Ising triangular-lattice fragment of seven spins with a mode that reaches two spins

With Pauli matrices X, Y, Z, and no cut-off on the quanta, whose energy is the unit,
H = h + a†a + gV(a + a†), g = 0.5,
h = 0.25(X₁ + X₂ + X₃ + X₄ + X₅ + X₆ + X₇) + 0.5(Z₁Z₂ + Z₂Z₃ + Z₃Z₄ + Z₃Z₅ + Z₄Z₅ + Z₄Z₆ + Z₅Z₆ + Z₆Z₇),
V = Z₂ + Z₇.
Enclose the lowest energy E.

Bounds are rounded outwards (lower ones down, upper ones up). Gaps come from the printed numbers.

h has the lowest level −3.322. With |A|² = A†A, dropping |a + gV|² leaves h − 0.25V² ≥ −4.277, where
V² = 2 + 2Z₂Z₇.
The bound ignores the commutators
C = [h, V] = −0.5i(Y₂ + Y₇),
D = [V, C] = −X₂ − X₇,
C†C = 0.5 + 0.5Y₂Y₇.

Eigenstates have ⟨[H, Va]⟩ = ⟨(C − V)a − gV²⟩ = 0. Adding cg times this and its adjoint turns the square into |a + g(1 − c)V − gcC|², and leaves h − g²[(1 + c²)V² − c(1 − c)D + c²C†C]. Its lowest level, a lower bound on E for any c, is at least −4.275 at c = 0.02, −4.275 at 0.03, −4.274 at 0.05, −4.278 at 0.1 and −4.289 at 0.15 (near the best of eleven values tried, 40 ms in all). For c = 0.05 the operator is
h − 0.250625V² + 0.011875D − 0.000625C†C = −0.5015625 + 0.25(X₁ + X₃ + X₄ + X₅ + X₆) + 0.238125(X₂ + X₇) + 0.5(Z₁Z₂ + Z₂Z₃ + Z₃Z₄ + Z₃Z₅ + Z₄Z₅ + Z₄Z₆ + Z₅Z₆ + Z₆Z₇) − 0.0003125Y₂Y₇ − 0.50125Z₂Z₇.

The adiabatic bound works with the coordinate q = (a + a†)/2 instead. The zero-point energy of an oscillator of frequency κ gives a†a ≥ (1 − κ²)q² − (1 − κ)/2, and what is left can be minimized at each q. The lowest level of h + qV is concave in q, so it lies above its chords, and its slope is at most 2 in size. At q = 0, ±0.2, …, ±1.2 it is at least −3.323, −3.695, −4.081, −4.471, −4.864, −5.259, −5.655. With κ = 0.25 the worst piece is −3.279 − 1.98q + 0.9375q² − 0.375, at q ≈ 1.056, so E ≥ −4.700. A finer and wider grid gives −4.699 at κ = 0.25, and a coherent state at q = 1 gives E ≤ −4.258.

Ritz gives −3.898 with 1 quantum, −4.130 with 2, −4.251 with 4 and −4.2621226 with 8. From below, E ≥ x if every 128×128 pivot Fₙ = h + n − x − (n + 1)g²VFₙ₊₁⁻¹V is positive, where a completed square shows Fₙ ≥ n/2 for large n. With that and Ritz at 18 quanta, E is in [−4.2621298, −4.2621297] (0.3 s). Relative to the shift from h's level (≈ 0.940) the gaps are 1.6% (square), 1.3% (commutator) and 46% (adiabatic).

uncertified means | h | V² | D | C†C
lowest level at c = 0 | −3.30 | 3.90 | 0.44 | 0.49
at c = 0.05 | −3.30 | 3.91 | 0.42 | 0.49
Ritz state, with ⟨a†a⟩ ≈ 0.97 | −3.28 | 3.94 | 0.33 | 0.50

As g varies, with the lower bounds on the left:
g | square | commutator (c) | adiabatic (κ) | E | coherent state
0.125 | −3.380 | −3.380 (0.05) | −3.569 (0.75) | [−3.378, −3.377] | −3.372
0.25 | −3.555 | −3.554 (0.05) | −3.867 (0.55) | [−3.547, −3.546] | −3.540
0.375 | −3.853 | −3.851 (0.05) | −4.236 (0.35) | [−3.840, −3.839] | −3.834
0.5 | −4.277 | −4.274 (0.05) | −4.699 (0.25) | [−4.263, −4.262] | −4.258
0.75 | −5.507 | −5.505 (0.03) | −5.966 (0.1) | [−5.494, −5.493] | −5.492
1 | −7.245 | −7.244 (0.02) | −7.720 (0.05) | [−7.236, −7.235] | −7.234